Ising sawtooth chain, with J₁, J₂, J₃, J₄, J₅ and h

Each cell of an infinite sawtooth chain has spins a and b, each ±1. A prime marks a spin of the previous cell, and a double prime one of the cell before that. The energy is the sum over cells of w = J₁aa′ + J₂(ab + ab′) + J₃bb′ + J₄bb″ + J₅(ba′ + ab″) − h(a + b). Bound the least energy per cell, E₀, over all sequences, for (J₁, J₂, J₃, J₄, J₅, h) = (4, 4, 1, 1, 1, 2), (−3, 3, 1, 1, 1, 10) and (2, 2, 1, 1, 1, 1).

Write a cell (a, b) as U = ++, X = +−, Y = −+ or D = −−. A sequence is a walk v → v′ on 16 states, the last two cells, and w(x) is the cost of appending x. For any function u, u(v′) − u(v) telescopes, so E₀ ≥ min [w + u(v′) − u(v)] over all steps. Any cycle's mean cost is an upper bound, and the best u reaches the minimum mean cycle.

For (4, 4, 1, 1, 1, 2), no step is cheaper than appending U to XD, so E₀ ≥ −4 − 1 − 1 − 2 − 4 = −12. Let fₖ(v) = min [w + fₖ₋₁(v′)], with f₀ = 0, be the least cost of k steps from v.

v | w(U) | w(X) | w(Y) | w(D) | f₁ | f₂ | f₃ | f₄ | f₅
UU | 12 | 2 | −10 | −4 | −10 | −14 | −22 | −26 | −30
UX | 2 | −4 | −4 | 6 | −4 | −8 | −16 | −20 | −28
UY | 2 | −4 | −4 | 6 | −4 | −8 | −12 | −20 | −24
UD | −8 | −10 | 2 | 16 | −10 | −18 | −22 | −26 | −30
XU | 8 | 2 | −10 | 0 | −10 | −14 | −18 | −22 | −30
XX | −2 | −4 | −4 | 10 | −4 | −12 | −16 | −20 | −28
XY | −2 | −4 | −4 | 10 | −4 | −12 | −16 | −24 | −28
XD | −12 | −10 | 2 | 20 | −12 | −22 | −26 | −30 | −34
YU | 12 | 2 | −10 | −4 | −10 | −14 | −22 | −26 | −30
YX | 2 | −4 | −4 | 6 | −4 | −8 | −16 | −20 | −28
YY | 2 | −4 | −4 | 6 | −4 | −8 | −12 | −20 | −24
YD | −8 | −10 | 2 | 16 | −10 | −18 | −22 | −26 | −30
DU | 8 | 2 | −10 | 0 | −10 | −14 | −18 | −22 | −30
DX | −2 | −4 | −4 | 10 | −4 | −12 | −16 | −20 | −28
DY | −2 | −4 | −4 | 10 | −4 | −12 | −16 | −24 | −28
DD | −12 | −10 | 2 | 20 | −12 | −22 | −26 | −30 | −34

Cutting the walk into free pieces of k steps gives E₀ ≥ min fₖ/k = −12, −11, −26/3, −15/2, −34/5. Karp's algorithm finds the cycle (UYXYUD), which gives E₀ ≤ −16/3, leaving gaps of 26%, 22%, 13%, 8.6%, 5.8%. Gaps are relative to the full range of the energy per cell, from the minimum to the maximum mean cycle, 76/3. Take u = min [fₖ + (16/3)k] over k = 0 to 5. Then no excess Δ = w + u(v′) − u(v) + 16/3 is negative:

v | u | Δ(U) | Δ(X) | Δ(Y) | Δ(D)
UU | −6 | 52/3 | 12 | 4/3 | 0
UX | −4/3 | 4 | 4/3 | 0 | 4/3
UY | 0 | 4/3 | 0 | 4/3 | 4
UD | −22/3 | 0 | 4/3 | 12 | 52/3
XU | −14/3 | 12 | 32/3 | 0 | 8/3
XX | −4/3 | 0 | 4/3 | 0 | 16/3
XY | −8/3 | 0 | 8/3 | 4 | 32/3
XD | −34/3 | 0 | 16/3 | 16 | 76/3
YU | −6 | 52/3 | 12 | 4/3 | 0
YX | −4/3 | 4 | 4/3 | 0 | 4/3
YY | 0 | 4/3 | 0 | 4/3 | 4
YD | −22/3 | 0 | 4/3 | 12 | 52/3
DU | −14/3 | 12 | 32/3 | 0 | 8/3
DX | −4/3 | 0 | 4/3 | 0 | 16/3
DY | −8/3 | 0 | 8/3 | 4 | 32/3
DD | −34/3 | 0 | 16/3 | 16 | 76/3

Δ vanishes along UD → DU → UY → YX → XY → YU → UD, which repeats (UYXYUD), so E₀ = (−3J₁ − J₃ − J₄ − h)/3 = −16/3. No other cycle ties. A cheapest fault, …(UYXYUD) UYUD (UYXYUD)…, pays 4/3 on UY → YU. Now vary J₂ alone. As E₀ is concave, certificates at the crossings and limits (not shown) prove the whole table.

a ground state | E₀ | range
(U) | 4 + 2J₂ | J₂ ≤ −7
(UUXD) | J₂ − 3 | −7 ≤ J₂ ≤ −3
(UXYUD) | (2J₂ − 24)/5 | −3 ≤ J₂ ≤ −4/3
(UYXYUD) | −16/3 | −4/3 ≤ J₂ ≤ 13/3
(UYXX) | −1 − J₂ | 13/3 ≤ J₂ ≤ 5
(X) | 4 − 2J₂ | J₂ ≥ 5

For (−3, 3, 1, 1, 1, 10), no step is cheaper than appending U to XX, so E₀ ≥ −3 − 1 − 1 − 20 = −25.

v | w(U) | w(X) | w(Y) | w(D) | f₁ | f₂ | f₃ | f₄
UU | −13 | −5 | −1 | 19 | −13 | −26 | −43 | −56
UX | −21 | −9 | 3 | 27 | −21 | −38 | −51 | −64
UY | −9 | 3 | −9 | 15 | −9 | −22 | −35 | −52
UD | −17 | −1 | −5 | 23 | −17 | −34 | −47 | −60
XU | −17 | −5 | −1 | 23 | −17 | −30 | −43 | −60
XX | −25 | −9 | 3 | 31 | −25 | −42 | −55 | −68
XY | −13 | 3 | −9 | 19 | −13 | −26 | −39 | −56
XD | −21 | −1 | −5 | 27 | −21 | −38 | −51 | −64
YU | −13 | −5 | −1 | 19 | −13 | −26 | −43 | −56
YX | −21 | −9 | 3 | 27 | −21 | −38 | −51 | −64
YY | −9 | 3 | −9 | 15 | −9 | −22 | −35 | −52
YD | −17 | −1 | −5 | 23 | −17 | −34 | −47 | −60
DU | −17 | −5 | −1 | 23 | −17 | −30 | −43 | −60
DX | −25 | −9 | 3 | 31 | −25 | −42 | −55 | −68
DY | −13 | 3 | −9 | 19 | −13 | −26 | −39 | −56
DD | −21 | −1 | −5 | 27 | −21 | −38 | −51 | −64

So E₀ ≥ min fₖ/k = −25, −21, −55/3, −17. Karp's algorithm finds the cycle (UUX), which gives E₀ ≤ −43/3, leaving gaps of 26%, 16%, 9.7%, 6.5%. Gaps are relative to the full range, 124/3. Take u = min [fₖ + (43/3)k] over k = 0 to 4. Then no excess Δ = w + u(v′) − u(v) + 43/3 is negative:

v | u | Δ(U) | Δ(X) | Δ(Y) | Δ(D)
UU | 0 | 4/3 | 0 | 40/3 | 28
UX | −28/3 | 0 | 4/3 | 80/3 | 124/3
UY | 0 | 16/3 | 8 | 16/3 | 24
UD | −16/3 | 0 | 16/3 | 44/3 | 100/3
XU | −8/3 | 0 | 8/3 | 16 | 104/3
XX | −40/3 | 0 | 16/3 | 92/3 | 148/3
XY | 0 | 4/3 | 8 | 16/3 | 28
XD | −28/3 | 0 | 28/3 | 56/3 | 124/3
YU | 0 | 4/3 | 0 | 40/3 | 28
YX | −28/3 | 0 | 4/3 | 80/3 | 124/3
YY | 0 | 16/3 | 8 | 16/3 | 24
YD | −16/3 | 0 | 16/3 | 44/3 | 100/3
DU | −8/3 | 0 | 8/3 | 16 | 104/3
DX | −40/3 | 0 | 16/3 | 92/3 | 148/3
DY | 0 | 4/3 | 8 | 16/3 | 28
DD | −28/3 | 0 | 28/3 | 56/3 | 124/3

Δ vanishes along UX → XU → UU → UX, which repeats (UUX), so E₀ = (3J₁ + 2J₂ − J₃ − J₄ + 2J₅ − 4h)/3 = −43/3. No other cycle ties. A cheapest fault, …(UUX) UUUX (UUX)…, pays 4/3 on UU → UU. Now vary J₂ alone.

a ground state | E₀ | range
(U) | 2J₂ − 19 | J₂ ≤ 2
(UUX) | (2J₂ − 49)/3 | 2 ≤ J₂ ≤ 7/2
(UUXX) | −14 | 7/2 ≤ J₂ ≤ 9/2
(UXX) | (−33 − 2J₂)/3 | 9/2 ≤ J₂ ≤ 6
(X) | −3 − 2J₂ | J₂ ≥ 6

For (2, 2, 1, 1, 1, 1), no step is cheaper than appending U to XD, so E₀ ≥ −2 − 1 − 1 − 2 − 2 = −8.

v | w(U) | w(X) | w(Y) | w(D) | f₁ | f₂ | f₃ | f₄ | f₅
UU | 8 | 0 | −4 | −4 | −4 | −8 | −12 | −14 | −16
UX | 2 | −2 | −2 | 2 | −2 | −6 | −10 | −12 | −16
UY | 2 | −2 | −2 | 2 | −2 | −4 | −8 | −12 | −14
UD | −4 | −4 | 0 | 8 | −4 | −8 | −10 | −12 | −16
XU | 4 | 0 | −4 | 0 | −4 | −6 | −8 | −12 | −16
XX | −2 | −2 | −2 | 6 | −2 | −6 | −8 | −12 | −16
XY | −2 | −2 | −2 | 6 | −2 | −6 | −10 | −14 | −16
XD | −8 | −4 | 0 | 12 | −8 | −12 | −14 | −16 | −20
YU | 8 | 0 | −4 | −4 | −4 | −8 | −12 | −14 | −16
YX | 2 | −2 | −2 | 2 | −2 | −6 | −10 | −12 | −16
YY | 2 | −2 | −2 | 2 | −2 | −4 | −8 | −12 | −14
YD | −4 | −4 | 0 | 8 | −4 | −8 | −10 | −12 | −16
DU | 4 | 0 | −4 | 0 | −4 | −6 | −8 | −12 | −16
DX | −2 | −2 | −2 | 6 | −2 | −6 | −8 | −12 | −16
DY | −2 | −2 | −2 | 6 | −2 | −6 | −10 | −14 | −16
DD | −8 | −4 | 0 | 12 | −8 | −12 | −14 | −16 | −20

So E₀ ≥ min fₖ/k = −8, −6, −14/3, −4, −4. Karp's algorithm finds the cycle (UYXD), which gives E₀ ≤ −3, leaving gaps of 33%, 20%, 11%, 6.7%, 6.7%. Gaps are relative to the full range, 15. Take u = min [fₖ + 3k] over k = 0 to 5. Then no excess Δ = w + u(v′) − u(v) + 3 is negative:

v | u | Δ(U) | Δ(X) | Δ(Y) | Δ(D)
UU | −3 | 11 | 5 | 2 | 0
UX | −1 | 5 | 1 | 0 | 0
UY | 0 | 2 | 0 | 1 | 3
UD | −2 | 0 | 0 | 3 | 7
XU | −1 | 5 | 3 | 0 | 2
XX | −1 | 1 | 1 | 0 | 4
XY | −2 | 0 | 2 | 3 | 9
XD | −6 | 0 | 4 | 7 | 15
YU | −3 | 11 | 5 | 2 | 0
YX | −1 | 5 | 1 | 0 | 0
YY | 0 | 2 | 0 | 1 | 3
YD | −2 | 0 | 0 | 3 | 7
DU | −1 | 5 | 3 | 0 | 2
DX | −1 | 1 | 1 | 0 | 4
DY | −2 | 0 | 2 | 3 | 9
DD | −6 | 0 | 4 | 7 | 15

Δ vanishes along XD → DU → UY → YX → XD, which repeats (UYXD), so E₀ = −J₁ − J₄ = −3. Other cycles, such as (UDXY) and (UYXYUD), have no excess either. In all, 10 steps on 8 states lie on such cycles. The largest eigenvalue of their adjacency matrix is the root 1.2207 of x⁴ − x − 1, whose logarithm, 0.199, is the residual entropy per cell. Now vary J₅ alone.

a ground state | E₀ | range
(UYX) | (6J₅ − 10)/3 | J₅ ≤ −1/6
(UYXX) | (2J₅ − 7)/2 | −1/6 ≤ J₅ ≤ 1/2
(UYXD) | −3 | 1/2 ≤ J₅ ≤ 3/2
(X) | −2J₅ | J₅ ≥ 3/2